The ground state's angular momentum in a quantum ring in a uniform field

The Hamiltonian H = (−i∇ − A)² + 4r² acts on the continuum ring 1/2 < r < 1, with ∂ψ/∂r = 0 at r = 1/2 and ψ = 0 at r = 1. The field is B = 4, in the hole too, plus a line of 2/3 flux quanta at the centre, so A_φ = (2/3)/r + 2r. Which angular factor e^(imφ) has the lowest level E, and what is E?

Bounds are rounded outwards (lower ones down, upper ones up). Gaps come from the printed numbers.

The enclosed flux is Φ = 2/3 + 2r² quanta, and sector m has the potential (m − Φ)²/r² + 4r². Since 7/6 ≤ Φ ≤ 8/3, any m < 1 or m > 3 has a higher potential everywhere than the nearer of those two, and can't be lowest. Put r = 1/2 + ½x and call the radial function f(x). For f > 0 obeying the boundary conditions, a sector's lowest level lies within the range of Hf/f (Barta). When its numerator and denominator are expanded in x^j(1 − x)^(n − j), with n the larger degree, Hf/f is a weighted mean of the ratios of their coefficients. Numerical solutions suggest separating the sectors at 15.44.

m = 1: Hf = [−(36 + 72x + 36x²)f″ − (36 + 36x)f′ + (10 + 48x + 96x² + 72x³ + 18x⁴)f]/(9 + 18x + 9x²), with f′(0) = 0.
  f = (1 − x)(19 + 19x − 15x² − x³ + 2x⁴), f′ = −68x + 42x² + 12x³ − 10x⁴,
  Hf/f = (2638 + 7870x + 5394x² − 850x³ − 1558x⁴ − 738x⁵ − 150x⁶ + 126x⁷ + 36x⁸)/(171 + 513x + 378x² − 108x³ − 135x⁴ + 27x⁵ + 18x⁶).
The ratios are 2638/171 ≈ 15.43, 28974/1881 ≈ 15.40, 134348/8757 ≈ 15.34, 344512/22509 ≈ 15.31, 535212/34920 ≈ 15.33, 515588/33498 ≈ 15.39, 299832/19440 ≈ 15.42, 95688/6264 ≈ 15.28, 12768/864 ≈ 14.78, all below 15.44.

m = 2: Hf = [−(36 + 72x + 36x²)f″ − (36 + 36x)f′ + (34 − 24x + 60x² + 72x³ + 18x⁴)f]/(9 + 18x + 9x²).
  f = (1 − x)(42 + 42x − 20x² − 16x³ + 7x⁴ + 2x⁵ − x⁶), f′ = −124x + 12x² + 92x³ − 25x⁴ − 18x⁵ + 7x⁶,
  Hf/f = (5892 + 17412x + 14656x² − 1576x³ − 5762x⁴ − 592x⁵ + 590x⁶ + 360x⁷ + 210x⁸ − 36x⁹ − 18x¹⁰)/(378 + 1134x + 954x² − 126x³ − 405x⁴ + 90x⁶ − 9x⁸).
The ratios are 5892/378 ≈ 15.587, 76332/4914 ≈ 15.534, 436504/28170 ≈ 15.495, 1449544/93690 ≈ 15.472, 3093502/200061 ≈ 15.463, 4431172/286488 ≈ 15.467, 4313192/278649 ≈ 15.479, 2816784/181890 ≈ 15.486, 1181724/76356 ≈ 15.477, 288136/18648 ≈ 15.451, 31136/2016 ≈ 15.444, all above 15.44.

m = 3: Hf = [−(36 + 72x + 36x²)f″ − (36 + 36x)f′ + (130 − 96x + 24x² + 72x³ + 18x⁴)f]/(9 + 18x + 9x²).
  f = (1 − x)(3 + 3x − 2x²), f′ = −10x + 6x²,
  Hf/f = (750 + 1110x + 172x² + 480x³ + 222x⁴ − 90x⁵ − 36x⁶)/(27 + 81x + 63x² − 9x³ − 18x⁴).
The ratios are 750/27 ≈ 27.78, 5610/243 ≈ 23.09, 16972/873 ≈ 19.44, 27268/1593 ≈ 17.12, 25044/1548 ≈ 16.18, 12532/756 ≈ 16.58, 2608/144 ≈ 18.11, all above 15.44.

So the ground state has m = 1. Polynomials fitted to flatten Hf/f about the numerical energies, checked exactly, for it and for m = 2, which lies about 0.139 higher:
degree | E ≥ | E ≤ | m = 2 level ≥ | ≤ | E's gap/splitting | seconds
3 | 14.4 | 20.8 | 14.8 | 18.5 | 46 | 0.008
4 | 14.8 | 16.6 | 14.6 | 17.9 | 13 | 0.01
6 | 15.336 | 15.379 | 15.473 | 15.521 | 0.31 | 0.02
8 | 15.35792 | 15.35866 | 15.49697 | 15.49762 | 0.0053 | 0.03
11 | 15.3582960 | 15.3583028 | 15.4972859 | 15.4972873 | 4.9e-5 | 0.04
15 | 15.3582994195 | 15.3582994277 | 15.4972866033 | 15.4972866063 | 5.9e-8 | 0.06

The candidate sectors' lowest levels are about 15.358 (m = 1), 15.497 (m = 2) and 20.482 (m = 3).

The lowest sector as B is scaled, with the flux line fixed:
factor | m | lower | upper
0.3 | 1 | 14.6836 | 14.6837
0.55 | 1 | 14.7264 | 14.7265
0.85 | 1 | 15.0686 | 15.0687
1 | 1 | 15.3582 | 15.3583
1.1 | 2 | 15.3374 | 15.3375
So E is lower at factor 1.1 than at 1, although the field is stronger.